Choosing moments to bound the energy of a truncated tetrahedron in the Hubbard model

The 12 sites have one orbital each, and the 18 bonds are 1–2–…–12, 1–3, 1–10, 2–7, 4–12, 5–12, 6–8 and 9–11. The Hamiltonian is H = −t Σ hᵢⱼ + U Σ nᵢ↑nᵢ↓, where hᵢⱼ = Σσ (c†ᵢσ cⱼσ + h.c.) hops along a bond. Here t = −1 and U = 12, so energies are in units of |t|.

E₀ is the lowest energy of this finite lattice model with 12 electrons. Which of 10 families of constraints raise a lower bound on it most cheaply?

Bounds are rounded outwards (lower ones down, upper ones up, after a tiny safety margin that can shift even round values), and in the table of candidates, shares between 1.5% and 2% are rounded down. Unless stated otherwise, gaps and percentages come from the printed numbers.

The one-electron levels are −2 (three times), −1 (three times), 0 (twice), 2 (three times) and 3, so 12 free electrons close a shell below a gap of 1.000, at a total of −18.00. With the interaction, the best determinant found, which breaks spin symmetry with |n↑ − n↓| up to 0.97, gives E₀ ≤ −2.3284, and a Lanczos vector of spin 0 over 853,776 determinants gives E₀ ≤ −3.3359. Their difference, 1.0075, serves as the correlation energy.

A ground state makes the matrix ⟨A†B⟩ positive semidefinite for A, B in any list of operators, and has ⟨A†(Σnᵢ − 12)⟩ = 0, so the least ⟨H⟩ under these conditions is a lower bound. The first list has 1, cᵢσ, nᵢ, nᵢ↑nᵢ↓, cᵢ↑cᵢ↓, the spins Sᵢ and their adjoints. Averaging over spin rotations and the 24 permutations of the sites that preserve H leaves 33 unknown moments, and the bound is −18.0001, which up to rounding is no better than dropping the interaction. No state has the optimal moments found. They make site 1 empty, single and double with probabilities p₀ = 0.000, p₁ = 1.000 and p₂ = 0.000, for which Cauchy–Schwarz limits √(⟨h₁₂⟩² + ⟨h₁₃⟩² + ⟨h₁,₁₀⟩²) to √(8p₁)(√p₀ + √p₂) = 0.00, yet they have √(0.833² + 0.833² + 1.333²) = 1.78.

At site 1 the equations of motion are
  [c₁↑, H] = c₂↑ + c₃↑ + c₁₀↑ + 12n₁↓c₁↑,
  [n₁↓c₁↑, H] = 12n₁↓c₁↑ + (n₁↓c₂↑ − S⁻₁c₂↓ + c†₂↓c₁↑c₁↓) + (n₁↓c₃↑ − S⁻₁c₃↓ + c†₃↓c₁↑c₁↓) + (n₁↓c₁₀↑ − S⁻₁c₁₀↓ + c†₁₀↓c₁↑c₁↓).
They suggest some of these 10 candidates, each taken together with adjoints, spin-rotated images and i ↔ j:
- Hubbard operators: nᵢ↓cᵢ↑ on the 12 sites
- bond hops: c†ᵢσ cⱼσ′ on the 18 bonds
- spin-dressed electrons: Sᶻᵢcⱼ↑ + S⁻ᵢcⱼ↓ on the 18 bonds
- pair-dressed holes: c†ⱼ↓cᵢ↑cᵢ↓ on the 18 bonds
- spin twists: Sᵢ×Sⱼ on the 18 bonds
- assisted hops: Σσ (nᵢ,−σ − ½)c†ᵢσ cⱼσ on the 18 bonds
- distant spin dressings: Sᶻᵢcₖ↑ + S⁻ᵢcₖ↓ on the 24 pairs i, k two bonds apart
- distant charge dressings: nᵢcₖ↑ on the 24 pairs i, k two bonds apart
- two-site density matrices: ρ ⪰ 0 on the 18 bonds
- three-site density matrices: ρ ⪰ 0 on the 28 connected triples

Each round tries every candidate left. The table gives the share of the remaining gap that it closes, and in brackets the moments that it adds. Of those that close at least 2% and a third of the round's largest share, the best per added moment is kept. A row ends when its family is kept. We stop after six rounds. Figures for sets whose bounds aren't printed use unrounded values.

candidate | round 1 | round 2 | round 3 | round 4 | round 5 | round 6
Hubbard operators | 86% (11) | 70% (7)
bond hops | 85% (65) | 66% (63) | 6% (63) | 7% (58) | 1.8% (68) | 0.1% (61)
spin-dressed electrons | 0% (49) | 30% (45) | 71% (59)
pair-dressed holes | 57% (46) | 15% (44) | 8% (59) | 2% (98) | 3% (98) | 4% (146)
spin twists | 0% (9) | 31% (9) | 0.3% (9) | 26% (9)
assisted hops | 74% (99) | 58% (95) | 8% (94) | 0% (93) | 0.1% (93) | 0% (93)
distant spin dressings | 0% (76) | 20% (76) | 9% (91) | 40% (148) | 20% (148)
distant charge dressings | 5% (75) | 0.4% (75) | 0.3% (90) | 1% (152) | 1% (152) | 1% (205)
two-site density matrices | 55% (4)
three-site density matrices | 85% (95) | 67% (91) | 21% (88) | 23% (73) | 3% (71) | 1% (67)

round | added | moments | largest block | seconds for the kept set | E₀ ≥ | gap/correlation energy
1 | two-site density matrices | 37 | 6 | 0.08 | −9.8734 | 649%
2 | Hubbard operators | 44 | 6 | 0.07 | −5.3253 | 197%
3 | spin-dressed electrons | 103 | 15 | 0.1 | −3.9180 | 58%
4 | spin twists | 112 | 15 | 0.1 | −3.7676 | 43%
5 | distant spin dressings | 260 | 27 | 0.5 | −3.6831 | 34%
6 | pair-dressed holes | 406 | 36 | 0.9 | −3.6708 | 33%

The spin twists work together with the two-site density matrices: they raise the bound by under 0.001 in round 1, but by 1.996 in round 2. Once the Hubbard operators are in, the gain from three-site density matrices falls from 4.399 to 0.420. Leaving one family out of the final set multiplies its gap by 1.00 (two-site density matrices), 10 (Hubbard operators), 4.8 (spin-dressed electrons), 1.00 (spin twists), 1.25 (distant spin dressings) and 1.04 (pair-dressed holes).

Here are some uncertified moments of the optima found, beside the symmetry-averaged trial state's. Some spin correlations are left out.

moment | round 1 | round 2 | round 6 | trial state
⟨n₁↑n₁↓⟩ | 0.054 | 0.030 | 0.025 | 0.022
⟨h₁₂⟩ | −0.849 | −0.510 | −0.349 | −0.280
⟨h₁,₁₀⟩ | −1.240 | −0.589 | −0.516 | −0.533
⟨S₁·S₂⟩ | – | – | −0.236 | −0.170
⟨S₁·S₁₀⟩ | – | – | −0.450 | −0.549

With the multipliers checked in interval arithmetic, the families kept give −3.6708 ≤ E₀ ≤ −3.3359. For other values of U, here is the bracket with the first list and Hubbard operators, and the share of it that one more family closes.

U | −8 | −2 | 1 | 2 | 4 | 8 | 16
E₀ ≤ | −53.278 | −24.739 | −15.175 | −12.697 | −8.819 | −4.905 | −2.521
E₀ ≥ | −55.245 | −25.444 | −15.399 | −13.444 | −10.640 | −7.245 | −4.199
bond hops | 0% | 0% | 0% | 0.2% | 5% | 6% | 4%
spin-dressed electrons | 15% | 32% | 62% | 64% | 62% | 66% | 74%
pair-dressed holes | 24% | 18% | 12% | 10% | 8% | 7% | 5%
spin twists | 0% | 0% | 0% | 0% | 0% | 0% | 0%
assisted hops | 5% | 0% | 0% | 0% | <0.1% | 2% | 3%
distant spin dressings | 2% | 13% | 25% | 22% | 15% | 10% | 7%
distant charge dressings | 5% | 12% | 9% | 6% | 2% | 1% | 0.1%
two-site density matrices | 0.2% | 0% | 0% | 0% | 0% | 1% | 2%
three-site density matrices | 26% | 6% | 1% | 6% | 14% | 20% | 24%